A lower bound worked in full for HNP⁺ with P–N–H at 135°, (4e, 4o)

The model geometry is linear, with these bond lengths in Å: P–N 1.46; N–H 1.02. From there the angle P–N–H is set to 135°. H is the Coulomb Hamiltonian of 4 electrons in the 4 natural orbitals of a ¹A′ CASSCF/cc-pVDZ solution, with 9 inner orbitals (8 a′, 1 a″) kept full.

Orbitals (Cs labels; main atomic weights):
1 (a″): π(P–N); N 2p 64%, P 3p 34%
2 (a′): in-plane π(P–N); N 2p 63%, P 3p 28%
3 (a′): in-plane π*(P–N); P 3p 62%, N 2p 28%
4 (a″): π*(P–N); P 3p 60%, N 2p 35%

With E_pq = Σ_σ a†_pσ a_qσ, and leaving out the constant energy of the nuclei and inner orbitals, H = Σ h_pq E_pq + ½ Σ (pq|rs)(E_pq E_rs − δ_qr E_ps). The integrals below, rounded to whole millihartrees (mEh), define this finite model, whose lower bounds say nothing about the continuum. Those not related to them by permutation symmetry are zero.
h₁₁ = −2172, h₂₂ = −2221, h₃₃ = −1752, h₄₄ = −1763, h₁₄ = 311, h₂₃ = −301
(11|11) = 504, (22|22) = 533, (33|33) = 483, (44|44) = 493, (11|22) = 468, (11|33) = 435, (11|44) = 481, (22|33) = 484, (22|44) = 453, (33|44) = 444
(12|12) = 25, (13|13) = 14, (14|14) = 149, (23|23) = 155, (24|24) = 23, (34|34) = 22
(11|14) = −102, (11|23) = 85, (12|13) = 6, (12|24) = −12, (12|34) = −20, (13|24) = −16, (13|34) = −2, (14|22) = −109, (14|23) = −118, (14|33) = −65, (14|44) = −78, (22|23) = 126, (23|33) = 72, (23|44) = 71, (24|34) = 6

Enclose its lowest singlet energy E by a trial state and a certificate short enough to check.

Energy bounds are rounded outwards (lower ones down, upper ones up), and floors on eigenvalues and the certificate's constant are rounded down. Gaps come from the printed energies.

The determinant Φ with occupations |2200⟩ has E₀ = 2h₁₁ + 2h₂₂ + (11|11) + (22|22) + 4(11|22) − 2(12|12) = −5927. These orthogonal functions have its spin:
E₃₂E₄₁Φ, with squared norm 4 and coupling to Φ −2(13|24) + 4(14|23) = −440
E₃₂²Φ/2, with coupling to Φ (23|23) = 155, lies −2h₂₂ + 2h₃₃ − (22|22) + (33|33) − 4(11|22) + 4(11|33) + 2(12|12) − 2(13|13) = 778 above it
E₄₁²Φ/2, with coupling to Φ (14|14) = 149
E₃₁²E₄₂²Φ/4, with coupling to Φ 0
On Φ and these, H − E₀ has the lower triangle [0; −440, 4184; 155, −432, 778; 149, −432, 0, 751; 0, −440, 149, 155, 1605]. The coefficients 1, 0.07, −0.15, −0.15, 0.05 give E ≤ −5927 − 83.3794/1.0671 ≤ −6005.13. Full CI, which is numerically exact, gives E ≤ −6008.931, so the correlation energy E₀ − E is 81.931 mEh.

On 4 electrons, H is a sum over pairs of K = (h + h′)/3 + v, where h and h′ act on the pair's two electrons and v is their repulsion. A singlet has on average 3 singlet and 3 triplet pairs. Each costs at least K's lowest eigenvalue for its spin (the D condition). The normalized pair 11 has 2×(−2172)/3 + 504 = −944.0, and 12 has (−2172 − 2221)/3 + 468 ± 25. Here are K's blocks, as rounded lower triangles, each with a floor on its eigenvalues that was proved by exact elimination.
Singlet 11, 14, 22, 23, 33, 44: [−944.0; 2.4, −681.7; 25.0, −17.0, −947.7; 8.5, −36.0, 36.3, −685.3; 14.0, −2.8, 155.0, −40.1, −685.0; 149.0, 36.3, 23.0, 8.5, 22.0, −682.3] ≥ −1032.2
Singlet 12, 13, 24, 34: [−971.3; −9.3, −859.0; −17.3, −138.0, −852.0; −134.0, 36.7, −23.3, −705.7] ≥ −1033.3
Triplet 12, 13, 24, 34: [−1021.3; −21.3, −887.0; −6.7, 98.0, −898.0; 102.0, −40.7, −35.3, −749.7] ≥ −1056.6
Triplet 14, 23: [−979.7; −4.0, −995.3] ≥ −996.3
So E ≥ −3×1033.3 − 3×1056.6 = −6269.7, a gap of 318% of the correlation energy.

Holes give the Q condition. The full shell has the Fock elements F₁₁ = −2172 + 504 + 2×468 − 25 + 2×435 − 14 + 2×481 − 149 = 912, F₂₂ = −2221 + 533 + 2×468 − 25 + 2×484 − 155 + 2×453 − 23 = 919, F₃₃ = −1752 + 483 + 2×435 − 14 + 2×484 − 155 + 2×444 − 22 = 1266, F₄₄ = −1763 + 493 + 2×481 − 149 + 2×453 − 23 + 2×444 − 22 = 1292, F₁₄ = −203 and F₂₃ = 197, and the energy tr(h + F) = −3519. Its 4 holes have −F for h and the same repulsion, and form 3 singlet and 3 triplet pairs.
Singlet 11, 14, 22, 23, 33, 44: [−104.0; −48.6, −104.7; 25.0, −17.0, −79.7; 8.5, −36.0, 85.3, −89.3; 14.0, −2.8, 155.0, 9.0, −361.0; 149.0, −14.6, 23.0, 8.5, 22.0, −368.3] ≥ −443.1
Singlet 12, 13, 24, 34: [−117.3; 25.3, −277.0; −53.3, −138.0, −261.0; −134.0, 0.7, 11.3, −386.7] ≥ −442.7
Triplet 12, 13, 24, 34: [−167.3; 13.3, −305.0; 29.3, 98.0, −307.0; 102.0, −4.7, −0.7, −430.7] ≥ −466.3
Triplet 14, 23: [−402.7; −4.0, −399.3] ≥ −405.4
So E ≥ −3519 − 3×443.1 − 3×466.3 = −6247.2, a gap of 291%.

Subtracting squares first does better. Let γ_pq = ⟨E_pq⟩ and Γ_pq,rs = Σ_στ ⟨a†_pσ a†_qτ a_sτ a_rσ⟩ = Γ_qp,sr = Γ_rs,pq in a real state, so that ⟨H⟩ = Σ h_pq γ_pq + ½ Σ (pr|qs) Γ_pq,rs. ‖B‖² is ⟨B†B⟩ summed over any spin components, and P†_pq = a†_p↑a†_q↓ + a†_q↑a†_p↓ (one term if p = q).
s₁ = ‖E₂₃ − 0.74E₁₄ + 0.3E₃₂ − 0.27E₄₁‖² = 0.0729γ₁₁ + 0.09γ₂₂ + γ₃₃ + 0.5476γ₄₄ + 0.6205Γ₁₄,₄₁ + 1.09Γ₂₃,₃₂ + 0.3996Γ₁₁,₄₄ − 0.984Γ₁₂,₄₃ − 1.642Γ₁₃,₄₂ + 0.6Γ₂₂,₃₃
s₂ = ‖P†₂₂ + 0.93P†₂₃ − 0.31P†₁₄ + 0.15P†₁₁‖² = 2.9445 − 0.1186γ₁₁ − 1.8649γ₂₂ − 0.8649γ₃₃ − 0.0961γ₄₄ + 0.093γ₁₄ − 1.86γ₂₃ + 0.01125Γ₁₁,₁₁ + 0.0961Γ₁₄,₁₄ + 0.0961Γ₁₄,₄₁ + 0.5Γ₂₂,₂₂ + 0.8649Γ₂₃,₂₃ + 0.8649Γ₂₃,₃₂ − 0.093Γ₁₁,₁₄ + 0.15Γ₁₁,₂₂ + 0.279Γ₁₁,₂₃ − 0.62Γ₁₄,₂₂ − 0.5766Γ₁₄,₂₃ − 0.5766Γ₁₄,₃₂ + 1.86Γ₂₂,₂₃
s₃ = ‖P†₂₂ + 0.59P†₁₁ + 0.22P†₃₃ + 0.19P†₄₄‖² = 1.4326 − 0.3481γ₁₁ − γ₂₂ − 0.0484γ₃₃ − 0.0361γ₄₄ + 0.17405Γ₁₁,₁₁ + 0.5Γ₂₂,₂₂ + 0.0242Γ₃₃,₃₃ + 0.01805Γ₄₄,₄₄ + 0.59Γ₁₁,₂₂ + 0.1298Γ₁₁,₃₃ + 0.1121Γ₁₁,₄₄ + 0.22Γ₂₂,₃₃ + 0.19Γ₂₂,₄₄ + 0.0418Γ₃₃,₄₄
s₄ = ‖P†₁₂ − 0.27P†₂₄ − 0.16P†₃₄ + 0.13P†₁₃‖² = 2.2308 − 1.0169γ₁₁ − 1.0729γ₂₂ − 0.0425γ₃₃ − 0.0985γ₄₄ + 0.5816γ₁₄ − 0.3464γ₂₃ + Γ₁₂,₁₂ + Γ₁₂,₂₁ + 0.0169Γ₁₃,₁₃ + 0.0169Γ₁₃,₃₁ + 0.0729Γ₂₄,₂₄ + 0.0729Γ₂₄,₄₂ + 0.0256Γ₃₄,₃₄ + 0.0256Γ₃₄,₄₃ + 0.26Γ₁₂,₁₃ − 0.54Γ₁₂,₂₄ + 0.26Γ₁₂,₃₁ − 0.32Γ₁₂,₃₄ − 0.54Γ₁₂,₄₂ − 0.32Γ₁₂,₄₃ − 0.0702Γ₁₃,₂₄ − 0.0416Γ₁₃,₃₄ − 0.0702Γ₁₃,₄₂ − 0.0416Γ₁₃,₄₃ + 0.0864Γ₂₄,₃₄ + 0.0864Γ₂₄,₄₃
s₅ = ‖E₁₄ + 0.21E₃₃ + 0.18E₄₁ − 0.15E₃₂‖² = 0.0324γ₁₁ + 0.0225γ₂₂ + 0.0441γ₃₃ + γ₄₄ − 0.063γ₂₃ + 1.0324Γ₁₄,₄₁ + 0.0225Γ₂₃,₃₂ + 0.0441Γ₃₃,₃₃ + 0.36Γ₁₁,₄₄ − 0.3Γ₁₂,₄₃ − 0.054Γ₁₃,₄₂ + 0.4956Γ₁₃,₄₃ − 0.063Γ₂₃,₃₃
s₆ = ‖P†₁₁ − 0.6P†₂₂ + 0.15P†₄₄ − 0.09P†₃₃‖² = 1.3906 − γ₁₁ − 0.36γ₂₂ − 0.0081γ₃₃ − 0.0225γ₄₄ + 0.5Γ₁₁,₁₁ + 0.18Γ₂₂,₂₂ + 0.00405Γ₃₃,₃₃ + 0.01125Γ₄₄,₄₄ − 0.6Γ₁₁,₂₂ − 0.09Γ₁₁,₃₃ + 0.15Γ₁₁,₄₄ + 0.054Γ₂₂,₃₃ − 0.09Γ₂₂,₄₄ − 0.0135Γ₃₃,₄₄
s₇ = ‖E₁₃ − 0.72E₂₄ − 0.4E₄₃‖² = 1.16γ₃₃ + 0.5184γ₄₄ + Γ₁₃,₃₁ + 0.5184Γ₂₄,₄₂ + 0.16Γ₃₄,₄₃ − 0.8Γ₁₃,₃₄ − 1.44Γ₁₄,₃₂ + 0.576Γ₂₃,₄₄
s₈ = ‖P†₁₁ − 0.74P†₁₄ − 0.32P†₂₂ − 0.06P†₂₃‖² = 2.2048 − 1.5476γ₁₁ − 0.106γ₂₂ − 0.0036γ₃₃ − 0.5476γ₄₄ + 1.48γ₁₄ − 0.0384γ₂₃ + 0.5Γ₁₁,₁₁ + 0.5476Γ₁₄,₁₄ + 0.5476Γ₁₄,₄₁ + 0.0512Γ₂₂,₂₂ + 0.0036Γ₂₃,₂₃ + 0.0036Γ₂₃,₃₂ − 1.48Γ₁₁,₁₄ − 0.32Γ₁₁,₂₂ − 0.12Γ₁₁,₂₃ + 0.4736Γ₁₄,₂₂ + 0.0888Γ₁₄,₂₃ + 0.0888Γ₁₄,₃₂ + 0.0384Γ₂₂,₂₃
s₉ = ‖E₂₄ + 0.65E₁₃ − 0.18E₄₃‖² = 0.4549γ₃₃ + γ₄₄ + 0.4225Γ₁₃,₃₁ + Γ₂₄,₄₂ + 0.0324Γ₃₄,₄₃ − 0.234Γ₁₃,₃₄ + 1.3Γ₁₄,₃₂ − 0.36Γ₂₃,₄₄
s₁₀ = ‖P†₂₄ + 0.48P†₁₃ + 0.21P†₁₂ + 0.04P†₃₄‖² = 2.5522 − 0.2745γ₁₁ − 1.0441γ₂₂ − 0.232γ₃₃ − 1.0016γ₄₄ − 0.4584γ₁₄ − 0.2816γ₂₃ + 0.0441Γ₁₂,₁₂ + 0.0441Γ₁₂,₂₁ + 0.2304Γ₁₃,₁₃ + 0.2304Γ₁₃,₃₁ + Γ₂₄,₂₄ + Γ₂₄,₄₂ + 0.0016Γ₃₄,₃₄ + 0.0016Γ₃₄,₄₃ + 0.2016Γ₁₂,₁₃ + 0.42Γ₁₂,₂₄ + 0.2016Γ₁₂,₃₁ + 0.0168Γ₁₂,₃₄ + 0.42Γ₁₂,₄₂ + 0.0168Γ₁₂,₄₃ + 0.96Γ₁₃,₂₄ + 0.0384Γ₁₃,₃₄ + 0.96Γ₁₃,₄₂ + 0.0384Γ₁₃,₄₃ + 0.08Γ₂₄,₃₄ + 0.08Γ₂₄,₄₃

In ⟨H⟩ − 175.5s₁ − 50s₂ − 86.9s₃ − 53s₄ − 101s₅ − 56s₆ − 42.1s₇ − 11s₈ − 33.8s₉ − 5s₁₀, these coefficients change:
constant: −2.9445×50 − 1.4326×86.9 − 2.2308×53 − 1.3906×56 − 2.2048×11 − 2.5522×5 ≥ −504.84
γ₁₁: −2172 − 0.0729×175.5 + 0.1186×50 + 0.3481×86.9 + 1.0169×53 − 0.0324×101 + 56 + 1.5476×11 + 0.2745×5 ≈ −2023.59
γ₂₂: −2221 − 0.09×175.5 + 1.8649×50 + 86.9 + 1.0729×53 − 0.0225×101 + 0.36×56 + 0.106×11 + 1.0441×5 ≈ −1975.51
γ₃₃: −1752 − 175.5 + 0.8649×50 + 0.0484×86.9 + 0.0425×53 − 0.0441×101 + 0.0081×56 − 1.16×42.1 + 0.0036×11 − 0.4549×33.8 + 0.232×5 ≈ −1944.81
γ₄₄: −1763 − 0.5476×175.5 + 0.0961×50 + 0.0361×86.9 + 0.0985×53 − 101 + 0.0225×56 − 0.5184×42.1 + 0.5476×11 − 33.8 + 1.0016×5 ≈ −1990.27
γ₁₄: 622 − 0.093×50 − 0.5816×53 − 1.48×11 + 0.4584×5 ≈ 572.54
γ₂₃: −602 + 1.86×50 + 0.3464×53 + 0.063×101 + 0.0384×11 + 0.2816×5 ≈ −482.45
Γ₁₁,₁₁: 252 − 0.01125×50 − 0.17405×86.9 − 0.5×56 − 0.5×11 ≈ 202.81
Γ₁₂,₁₂: 468 − 53 − 0.0441×5 ≈ 414.78
Γ₁₂,₂₁: 25 − 53 − 0.0441×5 ≈ −28.22
Γ₁₃,₁₃: 435 − 0.0169×53 − 0.2304×5 ≈ 432.95
Γ₁₃,₃₁: 14 − 0.0169×53 − 42.1 − 0.4225×33.8 − 0.2304×5 ≈ −44.43
Γ₁₄,₁₄: 481 − 0.0961×50 − 0.5476×11 ≈ 470.17
Γ₁₄,₄₁: 149 − 0.6205×175.5 − 0.0961×50 − 1.0324×101 − 0.5476×11 ≈ −75
Γ₂₂,₂₂: 266.5 − 0.5×50 − 0.5×86.9 − 0.18×56 − 0.0512×11 ≈ 187.41
Γ₂₃,₂₃: 484 − 0.8649×50 − 0.0036×11 ≈ 440.72
Γ₂₃,₃₂: 155 − 1.09×175.5 − 0.8649×50 − 0.0225×101 − 0.0036×11 ≈ −81.85
Γ₂₄,₂₄: 453 − 0.0729×53 − 5 ≈ 444.14
Γ₂₄,₄₂: 23 − 0.0729×53 − 0.5184×42.1 − 33.8 − 5 ≈ −41.49
Γ₃₃,₃₃: 241.5 − 0.0242×86.9 − 0.0441×101 − 0.00405×56 ≈ 234.72
Γ₃₄,₃₄: 444 − 0.0256×53 − 0.0016×5 ≈ 442.64
Γ₃₄,₄₃: 22 − 0.0256×53 − 0.16×42.1 − 0.0324×33.8 − 0.0016×5 ≈ 12.8
Γ₄₄,₄₄: 246.5 − 0.01805×86.9 − 0.01125×56 ≈ 244.3
Γ₁₁,₁₄: −204 + 0.093×50 + 1.48×11 = −183.07
Γ₁₁,₂₂: 25 − 0.15×50 − 0.59×86.9 + 0.6×56 + 0.32×11 ≈ 3.35
Γ₁₁,₂₃: 12 − 0.279×50 + 0.12×11 = −0.63
Γ₁₁,₃₃: 14 − 0.1298×86.9 + 0.09×56 ≈ 7.76
Γ₁₁,₄₄: 149 − 0.3996×175.5 − 0.1121×86.9 − 0.36×101 − 0.15×56 ≈ 24.37
Γ₁₂,₁₃: 170 − 0.26×53 − 0.2016×5 ≈ 155.21
Γ₁₂,₂₄: −24 + 0.54×53 − 0.42×5 = 2.52
Γ₁₂,₃₁: 12 − 0.26×53 − 0.2016×5 ≈ −2.79
Γ₁₂,₃₄: −32 + 0.32×53 − 0.0168×5 ≈ −15.12
Γ₁₂,₄₂: −218 + 0.54×53 − 0.42×5 = −191.48
Γ₁₂,₄₃: −236 + 0.984×175.5 + 0.32×53 + 0.3×101 − 0.0168×5 ≈ −16.13
Γ₁₃,₂₄: −40 + 0.0702×53 − 0.96×5 ≈ −41.08
Γ₁₃,₃₄: −4 + 0.0416×53 + 0.8×42.1 + 0.234×33.8 − 0.0384×5 ≈ 39.6
Γ₁₃,₄₂: −236 + 1.642×175.5 + 0.0702×53 + 0.054×101 − 0.96×5 ≈ 56.55
Γ₁₃,₄₃: −130 + 0.0416×53 − 0.4956×101 − 0.0384×5 ≈ −178.04
Γ₁₄,₂₂: −24 + 0.62×50 − 0.4736×11 ≈ 1.79
Γ₁₄,₂₃: −40 + 0.5766×50 − 0.0888×11 ≈ −12.15
Γ₁₄,₃₂: −32 + 0.5766×50 + 1.44×42.1 − 0.0888×11 − 1.3×33.8 ≈ 12.54
Γ₂₂,₂₃: 252 − 1.86×50 − 0.0384×11 ≈ 158.58
Γ₂₂,₃₃: 155 − 0.6×175.5 − 0.22×86.9 − 0.054×56 ≈ 27.56
Γ₂₂,₄₄: 23 − 0.19×86.9 + 0.09×56 ≈ 11.53
Γ₂₃,₃₃: 144 + 0.063×101 ≈ 150.36
Γ₂₃,₄₄: 12 − 0.576×42.1 + 0.36×33.8 ≈ −0.08
Γ₂₄,₃₄: 142 − 0.0864×53 − 0.08×5 ≈ 137.02
Γ₂₄,₄₃: 12 − 0.0864×53 − 0.08×5 ≈ 7.02
Γ₃₃,₄₄: 22 − 0.0418×86.9 + 0.0135×56 ≈ 19.12
Sharing each, unrounded, among its equal moments gives new integrals, and a new K.
Singlet 11, 14, 22, 23, 33, 44: [−943.44; 5.50, −942.78; 3.35, 1.27, −942.19; −0.45, 0.20, −1.58, −947.91; 7.76, −2.83, 27.56, −7.39, −827.11; 24.37, 24.64, 11.53, −0.06, 19.12, −838.25] ≥ −949.16
Singlet 12, 13, 24, 34: [−946.48; −4.20, −934.28; 0.94, 7.73, −919.28; −15.63, 26.20, −8.39, −856.26] ≥ −949.16
Triplet 12, 13, 24, 34: [−890.04; −1.41, −845.42; 1.58, −48.81, −836.30; 0.50, 13.40, −15.41, −881.86] ≥ −890.34
Triplet 14, 23: [−792.79; −12.34, −784.21] ≥ −801.57
So E ≥ −504.84 − 3×949.16 − 3×890.34 = −6023.34, a gap of 18%, and with the short trial state −6023.34 ≤ E ≤ −6005.13.

What each square buys, with the weights optimized afresh each time:
square | E ≥ with those up to it | E ≥ with all but it
s₁ | −6129.0 | −6216
s₂ | −6091.1 | −6086.2
s₃ | −6075.5 | −6061.4
s₄ | −6061.2 | −6058.2
s₅ | −6048.4 | −6044.2
s₆ | −6033.0 | −6038.6
s₇ | −6030.9 | −6029.3
s₈ | −6027.8 | −6030.4
s₉ | −6024.1 | −6026.6
s₁₀ | −6022.7 | −6024.1

A semidefinite program over all squares of aa, a†a† and a†a (DQG) certifies −6012.02 (a gap of 3.8%, in 0.02 s). Adding T1 and T2′, the sums of two squares of cubic operators whose three-electron terms cancel, gives −6009.793 (a gap of 1.1%, in 0.07 s).